Twelve strictly correlated electrons in a Gaussian cloud with a dome-shaped core

In continuous three-dimensional space, twelve electrons have a density ρ that is the sum of a part ∝ (1 − r²/4)^(3/2) for r < 2, holding 6, and a part ∝ exp(−r²/9), holding 6. Pairs at distance d repel with w = 1/d. V is the least mean repulsion of any plan, a joint distribution of the 12 positions with density ρ.

Bounds on V are rounded outwards (lower ones down, upper ones up), and percentages come from the printed numbers unless stated otherwise. Each ⟨1/r⟩_k is rounded up.

A simple plan puts electron k in the k-th concentric shell of unit charge, in a random direction. By Newton's theorem it sees the inner ones as central charges, so V ≤ Σ(k − 1)⟨1/r⟩_k ≤ 1·1.17 + 2·0.946 + 3·0.817 + 4·0.724 + 5·0.645 + 6·0.564 + 7·0.433 + 8·0.339 + 9·0.281 + 10·0.233 + 11·0.179 ≤ 27.6.

Upper bounds. The mean number N(r) within r is 1, 2, … at r = 0.747, 0.971, 1.15, 1.31, 1.47, 1.65, 1.98, 2.66, 3.26, 3.91, 4.78. Cut ρ into 2400 thin shells of equal weight, deal them into 200 equally likely configurations, optimize each one's angles and rotate it at random. Placing electrons at N(r) = t, 1 + t, 2 + t, … for 0 < t < 1 gives V ≤ 23.676, the zigzag t, 2 − t, 2 + t, 4 − t, 4 + t, … gives 23.617, and annealing the deal gives 23.606 (9 s).

Lower bounds. Suppose w ≥ g = u(r) + u(r′) + Σ_{l≤L} K_l(r, r′) P_l(cos θ) at all radii and mutual angles θ, where each kernel K_l is positive semidefinite. Summed over all pairs and self-pairs, its term is a sum of squared multipole moments, which average at least those of ρ (zero for l > 0). So V ≥ 11∫ρu + ½∬ρρK₀ − ½Σ∫ρK_l(r, r). A semidefinite program finds g in 20 radial splines, and interval arithmetic checks it everywhere, lowering it slightly where needed. Gaps to the best plan are relative to its repulsion:
L | unknowns | V ≥ | gap | time | g at r = r′ = 1.6
0 | 210 | 18.038 | 24% | 4 s | 0.312
1 | 420 | 22.756 | 3.6% | 7 s | 0.439 + 0.178 cos θ
2 | 630 | 23.434 | 0.73% | 7 s | 0.477 + 0.237 cos θ + 0.072 P₂
3 | 840 | 23.565 | 0.17% | 9 s | 0.498 + 0.274 cos θ + 0.113 P₂ + 0.031 P₃
4 | 1050 | 23.566 | 0.17% | 16 s | 0.498 + 0.274 cos θ + 0.114 P₂ + 0.032 P₃
Terms of g under 0.0005 in size are left out.

So 23.566 ≤ V ≤ 23.606. What follows is uncertified. In the best plan, multipole fluctuations account for 4% of the unrounded gap (l = 1), 5% (l = 2) and 8% (l = 3). The rest is any other l, w − g on the plan's pairs, and discretization.

The bound's derivative approximates the Kantorovich potential v = δV/δρ; a trap −v would balance the repulsion. The last three columns are averages over the best plan, for an electron at r and for the count within r:
r | N(r) | ρ | v − v(6.3) | r² × outward force | distance to nearest neighbour | count's variance
0.42 | 0.19 | 0.61 | 4.79 | 0.16 | 1.4 | 0.16
0.62 | 0.59 | 0.56 | 4.56 | 0.49 | 1.4 | 0.24
0.93 | 1.79 | 0.46 | 4.12 | 1.35 | 1.4 | 0.45
1.1 | 2.72 | 0.39 | 3.84 | 1.94 | 1.4 | 0.88
1.3 | 3.97 | 0.30 | 3.52 | 2.69 | 1.4 | 0.36
1.5 | 5.21 | 0.21 | 3.21 | 3.46 | 1.5 | 0.67
1.8 | 6.61 | 0.078 | 2.76 | 4.51 | 1.6 | 0.46
2.5 | 7.75 | 0.020 | 1.94 | 6.35 | 2.1 | 0.20
3.3 | 9.06 | 0.012 | 1.26 | 7.71 | 2.6 | 0.43
4.1 | 10.25 | 0.0062 | 0.784 | 8.57 | 3.3 | 0.34
5.3 | 11.40 | 0.0018 | 0.288 | 9.32 | 4.3 | 0.33
6.3 | 11.81 | 0.00049 | 0 | 9.71 | 5.3 | 0.15

How closely the rounded series for g follow w at r = r′ = 1.6:
θ | w | L = 1 | L = 2 | L = 4
15° | 2.394 | 0.611 | 0.771 | 0.891
30° | 1.207 | 0.593 | 0.727 | 0.817
45° | 0.817 | 0.565 | 0.663 | 0.715
60° | 0.625 | 0.528 | 0.587 | 0.607
75° | 0.513 | 0.485 | 0.510 | 0.512
90° | 0.442 | 0.439 | 0.441 | 0.441
105° | 0.394 | 0.393 | 0.387 | 0.393
120° | 0.361 | 0.350 | 0.350 | 0.361
150° | 0.324 | 0.285 | 0.317 | 0.322
180° | 0.312 | 0.261 | 0.312 | 0.306

Each program's dual is a relaxed pair distribution. In any plan 12 + 2⟨Σ_{i<j} P_l(cos θ)⟩ is a mean square, but these distributions need to keep it nonnegative only for l ≤ L:
l | L = 1 | L = 2 | L = 4 | plan
1 | 0.03 | 0.1 | 0.2 | 0.1
2 | −48 | 1.3 | 0.5 | 0.4
3 | 27 | −36 | 5 | 4
4 | 51 | 59 | 20 | 25
5 | −4 | −3 | 15 | 6
6 | −13 | 35 | 14 | 24

Some of the plan's configurations, as radii and angles from the outermost, with their repulsion before rounding:
4.7 at 0°, 4.6 at 138°, 3.8 at 107°, 3.5 at 101°, 1.9 at 76°, 1.8 at 71°, 1.4 at 52°, 1.3 at 142°, 1.3 at 46°, 1.2 at 134°, 1.1 at 111°, 0.34 at 70°: repulsion 23.6
5.4 at 0°, 4.6 at 146°, 3.4 at 108°, 2.9 at 93°, 2.4 at 86°, 1.9 at 72°, 1.4 at 52°, 1.4 at 150°, 1.2 at 36°, 1.1 at 126°, 0.91 at 104°, 0.49 at 78°: repulsion 23.6
6.0 at 0°, 4.1 at 141°, 3.5 at 112°, 2.7 at 93°, 2.6 at 85°, 1.9 at 71°, 1.5 at 58°, 1.4 at 157°, 1.2 at 25°, 1.0 at 119°, 0.87 at 102°, 0.58 at 83°: repulsion 23.6
6.2 at 0°, 5.9 at 142°, 3.0 at 96°, 2.9 at 96°, 1.7 at 71°, 1.7 at 148°, 1.7 at 63°, 1.6 at 86°, 1.3 at 15°, 1.2 at 138°, 0.66 at 106°, 0.64 at 84°: repulsion 23.5
5.0 at 0°, 4.5 at 124°, 3.6 at 112°, 3.2 at 105°, 2.1 at 76°, 1.9 at 71°, 1.6 at 64°, 1.6 at 173°, 1.0 at 12°, 0.96 at 111°, 0.82 at 104°, 0.72 at 99°: repulsion 23.6